Ground-state bootstrap of two planar rotors with chiral coupling

The angles φⱼ have period 2π, and nⱼ = −i ∂/∂φⱼ has no cut-off. H = n₁² + n₂² + V, with
  V = −6 cos φ₁ − 6 cos φ₂ + sin(φ₁ − φ₂).
Bound the ground energy E₀ on both sides.

Bounds, including derived ones, are rounded outwards (lower ones down, upper ones up). Gaps and growth factors come from the printed numbers.

The ground state is invariant under (φ₁, φ₂) → (−φ₂, −φ₁). For an angle θ, write i[H, θ] = 2κm with [θ, m] = i, and V′ = i[m, V]. The stationarity of m sin tθ is the recursion 2κt⟨m cos tθ m⟩ = ⟨V′ sin tθ⟩ − ½κt³⟨cos tθ⟩. For instance, at t = 1:
  θ = φ₁: κ = 1, m = n₁, V′ = 6 sin φ₁ + cos(φ₁ − φ₂)
    ⟨m cos θ m⟩ = 1.5 − 0.25⟨cos φ₁⟩ + 0.25⟨sin φ₂⟩ − 1.5⟨cos 2φ₁⟩ + 0.25⟨sin(2φ₁ − φ₂)⟩
  θ = φ₁ − φ₂: κ = 2, m = 0.5n₁ − 0.5n₂, V′ = 3 sin φ₁ − 3 sin φ₂ + cos(φ₁ − φ₂)
    ⟨m cos θ m⟩ = 0.375⟨cos φ₁⟩ + 0.375⟨cos φ₂⟩ − 0.25⟨cos(φ₁ − φ₂)⟩ − 0.375⟨cos(2φ₁ − φ₂)⟩ − 0.375⟨cos(φ₁ − 2φ₂)⟩ + 0.125⟨sin(2φ₁ − 2φ₂)⟩

For a real periodic F, H is the local energy ε = (H exp F)/exp F plus a positive form in the operators ∂ⱼ − ∂ⱼF. Take
  F = 1.5 cos φ₁ + 1.5 cos φ₂ − 0.2 sin(φ₁ − φ₂)
  ∂₁F = −1.5 sin φ₁ − 0.2 cos(φ₁ − φ₂)
  ∂₂F = −1.5 sin φ₂ + 0.2 cos(φ₁ − φ₂)
  ε = −2.29 − 4.5 cos φ₁ + 0.3 sin φ₁ − 4.5 cos φ₂ − 0.3 sin φ₂ + 1.125 cos 2φ₁ + 0.6 sin(φ₁ − φ₂) + 1.125 cos 2φ₂ − 0.3 sin(2φ₁ − φ₂) − 0.3 sin(φ₁ − 2φ₂) − 0.04 cos(2φ₁ − 2φ₂)
A sum of squares proves ε ≥ −9.22, so E₀ ≥ −9.22. With more harmonics,
  F = 1.76 cos φ₁ + 1.9 cos φ₂ − 0.05 cos 2φ₁ − 0.26 sin(φ₁ − φ₂) − 0.09 cos 2φ₂ + 0.04 sin(φ₁ − 2φ₂)
  ε = −3.4466 − 4.064 cos φ₁ + 0.5084 sin φ₁ − 3.7268 cos φ₂ − 0.4576 sin φ₂ + 1.3488 cos 2φ₁ − 0.0208 sin(φ₁ + φ₂) + 0.328 sin(φ₁ − φ₂) + 1.445 cos 2φ₂ + 0.0704 sin 2φ₂ − 0.176 cos 3φ₁ − 0.4576 sin(2φ₁ − φ₂) − 0.004 sin(φ₁ + 2φ₂) − 0.294 sin(φ₁ − 2φ₂) − 0.342 cos 3φ₂ + 0.005 cos 4φ₁ + 0.026 sin(3φ₁ − φ₂) − 0.0676 cos(2φ₁ − 2φ₂) + 0.0704 sin(2φ₁ − 2φ₂) + 0.1988 sin(φ₁ − 3φ₂) + 0.0162 cos 4φ₂ − 0.004 sin(3φ₁ − 2φ₂) + 0.0312 cos(2φ₁ − 3φ₂) − 0.0144 sin(φ₁ − 4φ₂) − 0.004 cos(2φ₁ − 4φ₂)
Now ε ≥ −9.04, so E₀ ≥ −9.04.

At level L, an operator O combines products of up to L of V's exponentials, and of up to L − 1 with one nⱼ. Every state has ⟨O†O⟩ ≥ 0, and the ground state is stationary and has ⟨O†[H, O]⟩ ≥ 0 too. The least and greatest ⟨H⟩ that they allow bound E₀, by exactly checked semidefinite duals. The gap is from the lower bound to the best trial energy, relative to the zero-point energy, E₀ − min V ≈ 3.39.

L | operators | lower, from ⟨O†O⟩ alone | lower | upper | gap | seconds
1 | 9 | −9.01 | −8.98 | none | 0.062 | 0.08
2 | 33 | −8.7791 | −8.7723 | −8.27 | 5.7×10⁻⁴ | 0.4
3 | 75 | −8.7715 | −8.770443 | −8.756 | 1.9×10⁻⁵ | 3

Trial states give E₀ ≤ −8.7682 (a product state) and E₀ ≤ −8.770377 (all |nⱼ| ≤ 15). With constraints left out at level 2:

restriction | lower | distance from the best trial energy grows by
no exponential multiplies an nⱼ | −8.804 | ×17
⟨O†[H, O]⟩ ≥ 0 only at level 1, stationarity kept | −8.7789 | ×4.4
no product of two exponentials | −8.785 | ×7.6
no new operator uses φ₁ or φ₂ | −8.847 | ×40
no new operator uses φ₁ − φ₂ | −8.7726 | ×1.2

The constraints bound other means too. The last two columns are uncertified.

mean of | certified at level 2, with ⟨H⟩ ≤ the trial energy | an optimum of ⟨O†O⟩ ≥ 0 at level 1 | product state
sin(φ₁ − φ₂) | [−0.20545, −0.20510] | −0.20 | −0.20
cos φ₁ | [0.84878, 0.84937] | 0.85 | 0.85
n₁² | [0.8101, 0.8135] | 0.70 | 0.81
n₁n₂ | [−0.0158, −0.0146] | −0.014 | 0 within 10⁻⁴
cos(φ₁ − φ₂) | [0.70962, 0.71063] | 0.71 | 0.71

O = −0.2 cos φ₁ − sin φ₁ + 0.2 cos φ₂ − sin φ₂ has zero mean, ⟨O[H, O]⟩ ≤ 1.601 and ⟨O²⟩ ≥ 0.483, so E₁ − E₀ ≤ 3.315 (diagonalization gives 3.177). The harmonic approximation min V + ½Σω, with min V ≈ −12.161 and ω ≈ 3.44, 3.62, gives −8.631, which is provably too high.